Quantum Max Cut on a graph with 10 vertices and 16 edges

On 10 qubits, hᵢⱼ = (1 − SWAPᵢⱼ)/2 projects on a singlet. Bound the top eigenvalue λ of Σ hᵢⱼ over the 16 edges 1–2, 1–5, 1–7, 2–3, 2–4, 3–4, 3–7, 4–5, 5–6, 5–9, 6–7, 6–10, 7–8, 8–9, 8–10, 9–10.

Bounds are rounded outwards (lower ones down, upper ones up). Percentages come from the printed bounds, and the share of λ that the matching achieves is rounded down.

Any state's score bounds λ from below. A maximum cut, {1,3,4,6,8,9} | {2,5,7,10}, misses 3–4, 8–9, and scores 14/2 as a product state. Singlets on the matching 1–5, 2–4, 3–7, 6–10, 8–9 leave 1/4 on the other edges, and score 5 + 11/4 = 7.75.

From above, a star of d edges has Σh ≤ (d+1)/2, so the positive parts of 2⟨h⟩ − 1 form a fractional matching. Its dual, yᵢ + yⱼ ≥ 1 with y = 1/2 on every vertex, gives λ ≤ (16 + 5)/2 = 10.5.

Squares of Hermitian operators are nonnegative, and expand by h² = h and {hᵢⱼ, hᵢₖ} = (hᵢⱼ + hᵢₖ − hⱼₖ)/2. Images are under the 4 symmetries generated by (3 4)(5 7)(8 9) and (1 6)(2 10)(3 8)(4 9).
  (9 − 7h₁,₂ − 3(h₁,₅ + h₁,₇))² = 81 − 56h₁,₂ − 30(h₁,₅ + h₁,₇) − 10.5(h₂,₅ + h₂,₇) − 4.5h₅,₇, weight 3, 2 images
  (9 − 2(h₁,₅ + h₅,₆) − 5(h₄,₅ + h₅,₉))² = 81 − 20(h₁,₅ + h₅,₆) − 42.5(h₄,₅ + h₅,₉) − 5(h₁,₄ + h₁,₉ + h₄,₆ + h₆,₉) − 2h₁,₆ − 12.5h₄,₉, weight 4, 2 images
  (3 − 2(h₂,₃ + h₂,₄ + h₃,₄))² = 9 − 6(h₂,₃ + h₂,₄ + h₃,₄), weight 28, 2 images
The weighted sum is ≥ 0, with constant 2×3×81 + 2×4×81 + 2×28×9 = 1638. Dropping non-edges, each coefficient of −h should reach 170:
  1–2, 6–10: 3×56 = 168, short by 2 each
  1–5, 1–7, 5–6, 6–7: 3×30 + 4×20 = 170
  2–3, 2–4, 8–10, 9–10: 28×6 = 168, short by 2 each
  3–4, 8–9: 28×6 = 168, short by 2 each
  3–7, 4–5, 5–9, 7–8: 4×42.5 = 170
Since h ≤ 1, λ ≤ (1638 + 16)/170 < 9.7295.

Diagonalization certifies 9.01660 ≤ λ ≤ 9.01661. Measured from the lower end, the stars are 16% off and these squares 7.9%. At level k of a hierarchy, a semidefinite program finds the best sum of squares of degree-k polynomials in Paulis or swaps:
  Pauli level 1 (16 moments): λ ≤ 13.1759, 46% off
  swap level 1 (194 moments): λ ≤ 9.1908, 1.9% off
  Pauli level 2 (194 moments, 0.1 s): λ ≤ 9.0983, 0.91% off
  swap level 1 plus products of two edges (729 moments, 0.9 s): λ ≤ 9.01661, <0.001% off

Uncertified ⟨h⟩ at swap level 1 (in brackets, the top eigenstate), for one edge of each symmetry class: 0.83 (0.84) on 1–2, 0.52 (0.50) on 1–5, 0.44 (0.41) on 2–3, 0.57 (0.58) on 3–4, 0.64 (0.64) on 3–7.

Total spin 5 scores 0. For each lower total spin S, the top eigenvalue, and its bound from swap level 1 with ⟨hS²⟩ = S(S+1)⟨h⟩ imposed:
  S = 4, irrep [9,1], dimension 10 − 1 = 9: x/2 ≈ 3.107, where x³ − 12x² + 44x − 50 = 0; bound 3.111
  S = 3, irrep [8,2], dimension 45 − 10 = 35: 5.668; bound 5.834
  S = 2, irrep [7,3], dimension 120 − 45 = 75: 7.542; bound 7.774
  S = 1, irrep [6,4], dimension 210 − 120 = 90: 8.866; bound 8.983
  S = 0, irrep [5,5], dimension 252 − 210 = 42: 9.017; bound 9.164
Only S = 0 has a bound reaching λ.

By the printed squares alone, the matching achieves 7.75/9.7295 ≥ 79.6% of λ.